Ground-state bootstrap of coupled anharmonic modes

On the whole of ℝ³, with ħ = 1, H = ½(p_x² + p_y² + p_z²) + V and
  V = −x² + 0.1x⁴ + 2y² + 0.5y⁴ − 0.5z² + 0.25z⁴ − 0.25xy − 2yz.
Bound the ground energy E₀ on both sides.

Bounds, including derived ones, are rounded outwards (lower ones down, upper ones up). Widths and growth factors come from the printed numbers.

The ground state is invariant under (x, y, z) → (−x, −y, −z). The partial derivatives of V are
  V_x = 0.4x³ − 2x − 0.25y
  V_y = 2y³ − 0.25x + 4y − 2z
  V_z = z³ − 2y − z
Stationarity, ⟨[H, O]⟩ = 0, gives
  O = xp_x: ⟨p_x²⟩ = 0.4⟨x⁴⟩ − 2⟨x²⟩ − 0.25⟨xy⟩
  O = yp_y: ⟨p_y²⟩ = 2⟨y⁴⟩ − 0.25⟨xy⟩ + 4⟨y²⟩ − 2⟨yz⟩
  O = zp_z: ⟨p_z²⟩ = ⟨z⁴⟩ − 2⟨yz⟩ − ⟨z²⟩
  O = xp_y − yp_x: −0.4⟨x³y⟩ + 2⟨xy³⟩ − 0.25⟨x²⟩ + 6⟨xy⟩ − 2⟨xz⟩ + 0.25⟨y²⟩ = 0
  O = xp_z − zp_x: −0.4⟨x³z⟩ + ⟨xz³⟩ − 2⟨xy⟩ + ⟨xz⟩ + 0.25⟨yz⟩ = 0
So E₀ = ⟨ε⟩, with ε = 0.3x⁴ + 1.5y⁴ + 0.75z⁴ − 2x² − 0.5xy + 4y² − 4yz − z².

Every state has ⟨O†O⟩ ≥ 0, and the ground state also has ⟨O†[H, O]⟩ ≥ 0, as O cannot lower its energy. For O = ∂_x + W, with a polynomial W, these are ⟨P⟩ ≥ 0 and ⟨N⟩ ≥ 0, where
  P = xV_x + W² − W_x, N = ½V_xx − 2WV_x + 0.5|∇W|², and likewise in the other variables.

From below:
  O = ∂_x + 0.2x − 0.1y − 0.1z: P₁ = 0.4x⁴ − 1.96x² − 0.29xy − 0.04xz + 0.01y² + 0.02yz + 0.01z² − 0.2
  O = ∂_y − 0.1x + 2.1y − 0.7z: P₂ = 2y⁴ + 0.01x² − 0.67xy + 0.14xz + 8.41y² − 4.94yz + 0.49z² − 2.1
  O = ∂_z − 0.1x − 0.7y + 0.7z: P₃ = z⁴ + 0.01x² + 0.14xy − 0.14xz + 0.49y² − 2.98yz − 0.51z² − 0.7
  ε − 0.5P₁ − 0.5P₂ − 0.5P₃ = 0.1x⁴ + 0.5y⁴ + 0.25z⁴ − 1.03x² − 0.09xy + 0.02xz − 0.455y² − 0.05yz − 0.995z² + 1.5
This equals −2.46 + vᵀGv, where the positive pivots of G's Gaussian elimination show that it is a sum of squares:
  v = (z², yz, y², xz, xy, x², 1), G = [0.25, 0, −0.02, 0, 0.011, −0.002, −0.4975; 0, 0.04, 0, −0.011, 0.0073, 0.002, −0.025; −0.02, 0, 0.5, −0.0073, 0, −0.007, −0.2275; 0, −0.011, −0.0073, 0.004, −0.002, 0, 0.01; 0.011, 0.0073, 0, −0.002, 0.014, 0, −0.045; −0.002, 0.002, −0.007, 0, 0, 0.1, −0.515; −0.4975, −0.025, −0.2275, 0.01, −0.045, −0.515, 3.96], pivots ≈ 0.25, 0.040, 0.50, 8.7×10⁻⁴, 0.012, 0.10, 0.051
Hence E₀ ≥ −2.46.

From above:
  O = ∂_x + 0.5x: N₄ = −0.4x⁴ + 2.6x² + 0.25xy − 0.875
  O = ∂_y + 2.5y − 0.1z: N₅ = −10y⁴ + 0.4y³z + 1.25xy − 0.05xz − 17y² + 10.8yz − 0.4z² + 5.13
  O = ∂_z − 0.1y + 1.4z: N₆ = 0.2yz³ − 2.8z⁴ − 0.4y² + 5.4yz + 4.3z² + 0.485
  −ε − 0.8N₄ − 0.2N₅ − 0.3N₆ = 0.02x⁴ + 0.5y⁴ − 0.08y³z − 0.06yz³ + 0.09z⁴ − 0.08x² + 0.05xy + 0.01xz − 0.48y² + 0.22yz − 0.21z² − 0.4715
This equals −0.95 + vᵀGv:
  v = (z², yz, y², xz, xy, x², 1), G = [0.09, −0.03, −0.03, 0, −0.008, −0.004, −0.105; −0.03, 0.06, −0.04, 0.008, 0.007, −0.007, 0.11; −0.03, −0.04, 0.5, −0.007, 0, −0.01, −0.24; 0, 0.008, −0.007, 0.008, 0.007, 0, 0.005; −0.008, 0.007, 0, 0.007, 0.02, 0, 0.025; −0.004, −0.007, −0.01, 0, 0, 0.02, −0.04; −0.105, 0.11, −0.24, 0.005, 0.025, −0.04, 0.4785], pivots ≈ 0.090, 0.050, 0.44, 0.0067, 0.013, 0.017, 0.039
Hence E₀ ≤ 0.95.

Give weight 1 to x, y and z and weight 2 to each momentum. Both conditions, for all O up to a total weight, and stationarity, for products of two such O, form a semidefinite program in the moments. Its least and greatest ⟨H⟩ bound E₀, and its duals are checked exactly. The width between the bounds is relative to the zero-point energy, E₀ − min V ≈ 3.10.

constraints | free moments | lower | upper | width | seconds
⟨V⟩ with position moments only | 21 | −3.7757 | none | — | 0.02
weight 2, without ⟨O†[H, O]⟩ ≥ 0 | 18 | −2.32 | none | — | 0.04
weight 2 (13 operators) | 18 | −2.32 | 0.51 | 0.91 | 0.06
weight 3 (32 operators) | 52 | −0.82 | 0.40 | 0.39 | 0.3
weight 4 (71 operators) | 109 | −0.6841 | −0.27 | 0.13 | 5
weight 5 (140 operators) | 225 | −0.67523 | −0.654 | 0.0068 | 69

Trial states give E₀ ≤ −0.55 (Hartree product) and E₀ ≤ −0.67424 (34 oscillator states a variable). The bootstrap's upper bound passes the first at weight 5.

With constraints left out at weight 4, each bound's distance from the opposite end of the best interval, [−0.67523, −0.67424], grows by the factor in brackets:

restriction | lower | upper
no product of two momenta | −0.715 (×4.1) | −0.22 (×1.1)
no O above weight 2 mixes variables | −0.700 (×2.6) | −0.18 (×1.2)
no O above weight 2 mixes three variables | −0.6842 (×1.0) | −0.27 (×1.0)
⟨O†O⟩ only without momenta | −1.43 (×77) | −0.08 (×1.5)
no O of weight 4 acts on z | −0.720 (×4.6) | −0.10 (×1.4)

The same constraints bound other means. The further columns are uncertified.

mean of | certified at weight 4 | a loose optimum at weight 2, without ⟨O†[H, O]⟩ ≥ 0 | Hartree product state
x² | [3.1, 4.6] | 5.168 | 4.58
y² | [0.330, 0.395] | 0.57 | 0.40
z² | [1.02, 1.26] | 1.98 | 1.31
xy | [0.26, 0.81] | 1.04 | 0.92
yz | [0.33, 0.47] | 0.80 | 0.44
xz | [0.3, 1.8] | 2.06 | 2.03
x⁴ | [17.0, 25.7] | 26.71 | 25.71
p_x² | [0.39, 0.91] | 0.088 | 0.90

The loose optimum has ⟨x⁴⟩/⟨x²⟩² = 1.00, as if |x| took a single value, while the true ratio is in [0.8, 2.7]. The covariance of x and y is in [0.26, 0.81], so they are correlated. The variance of x is at least 3.1, so the dipole sum rule makes its polarizability at least 4 × 3.1² ≥ 38.440.